Ground state of a quantum tree with seven Dirichlet ends

The wires are AB, AC, BE, CD, DG, EF, EH, GI, AO, BO, CO, DO, FO, FO, GO of length 1. On each, the Hamiltonian is −d²/dx². At an end marked O, ψ = 0. At the vertices A to I, ψ is continuous and its outgoing slopes add up to zero. Bound the lowest level λ₁.

Bounds are rounded outwards (lower ones down, upper ones up), and the tabulated energies are rounded up. Gaps come from the printed bounds.

The total length is 15, and cutting EH or GI would isolate a part from O, so rearrangement onto an interval with one free end gives λ₁ ≥ π²/900 ≥ 0.0109.

The torsion function w solves −w″ = 1. Its vertex values, named after the vertices, obey Σ(own − neighbour's)/ℓ = Σℓ/2, summed over a vertex's wires, of lengths ℓ:

6A − 2B − 2C = 3
−2A + 6B − 2E = 3
−2A + 6C − 2D = 3
−2C + 6D − 2G = 3
−2B + 6E − 2F − 2H = 3
−2E + 6F = 3
−2D + 6G − 2I = 3
−2E + 2H = 1
−2G + 2I = 1

So (A, B, C, D, E, F, G, H, I) = (1158, 1340, 1105, 1128, 1833, 954, 1250, 2176, 1593)/686.

wire | ℓ | w, with x from the first end | maximum | ∫w | ∫w²
AB | 1 | 579/343 + 75x/98 − x²/2 | 1.981 at x = 75/98 | 1.904 | 3.633
AC | 1 | 579/343 + 145x/343 − x²/2 | 1.777 at x = 145/343 | 1.733 | 3.004
BE | 1 | 670/343 + 418x/343 − x²/2 | 2.672 at E | 2.396 | 5.785
CD | 1 | 1105/686 + 183x/343 − x²/2 | 1.753 at x = 183/343 | 1.711 | 2.929
DG | 1 | 564/343 + 465x/686 − x²/2 | 1.874 at x = 465/686 | 1.817 | 3.304
EF | 1 | 1833/686 − 268x/343 − x²/2 | 2.672 at E | 2.115 | 4.610
EH | 1 | 1833/686 + x − x²/2 | 3.172 at H | 3.005 | 9.054
GI | 1 | 625/343 + x − x²/2 | 2.322 at I | 2.155 | 4.668
AO | 1 | 579/343 − 815x/686 − x²/2 | 1.688 at A | 0.927 | 1.099
BO | 1 | 670/343 − 997x/686 − x²/2 | 1.953 at B | 1.060 | 1.443
CO | 1 | 1105/686 − 381x/343 − x²/2 | 1.611 at C | 0.889 | 1.007
DO | 1 | 564/343 − 785x/686 − x²/2 | 1.644 at D | 0.905 | 1.047
FO | 1 | 477/343 − 611x/686 − x²/2 | 1.391 at F | 0.779 | 0.769
FO | 1 | 477/343 − 611x/686 − x²/2 | 1.391 at F | 0.779 | 0.769
GO | 1 | 625/343 − 907x/686 − x²/2 | 1.822 at G | 0.994 | 1.267

For a positive function, the least value of −w″/w is a lower bound (Barta), so λ₁ ≥ 1/max w ≥ 0.3152. As a trial state, w gives λ₁ ≤ ∫w/∫w² ≈ 23.17/44.39, at most 0.5220.

Grounding one more vertex (ψ = 0 there) gives a lowest level of at most λ₂. The new torsion function peaks at 11/4 for A, 77/34 for B, 3.016 for C, 28/9 for D, 2.292 for E, 37/16 for F, 3.146 for G, 2.307 for H and 3.159 for I. With B grounded it has A = 16/17, C = 45/34, D = 26/17, E = 3/2, F = 1, G = 30/17, H = 2, I = 77/34 and peaks at I, so Barta gives λ₂ ≥ 0.441.

With more digits, the energy of w is 23.169/44.388 ≈ 0.52197, and its variance is 15/44.388 − 0.52197² ≈ 0.0655. Temple's inequality needs λ₂ above that energy, so 0.441 is of no use with w. Each further step solves −v″ = w and replaces w by v. The table gives its energy and variance, and Temple's bound both with λ₂ ≥ 0.441 and with λ₂ ≥ 0.635, which an exact count of levels proves.

step | upper | variance | lower, with 0.441 | with 0.635 | smaller gap/upper | time so far
1 | 0.5220 | 0.0655 | no bound | no bound | – | <1 ms
2 | 0.4955 | 0.004005 | no bound | 0.4667 | 5.8% | 2 ms
3 | 0.4871 | 0.0017 | no bound | 0.4756 | 2.4% | 4 ms
4 | 0.48261 | 0.00091 | no bound | 0.4766 | 1.2% | 6 ms

With the bound on λ₂ at 1.32 times the last energy, this converges slowly. On a wire of length ℓ, a solution of energy k² is fixed by its end values, which allows an exact count. The number of levels below k² is Σ⌊kℓ/π⌋ plus the number of negative Gaussian pivots of the vertex matrix with diagonal Σ cot kℓ and off-diagonals −1/sin kℓ.

Here every kℓ is below π, so only the pivots count.

k | pivots, A to I | count
0.6905 | 3.63, 2.95, 2.80, 2.75, 2.73, 2.73, 2.73, 0.0085, 0.0012 | 0
0.6906 | 3.63, 2.95, 2.80, 2.75, 2.73, 2.73, 2.73, 0.0081, −0.015 | 1

The count alone gives 0.47679 ≤ λ₁ ≤ 0.47693.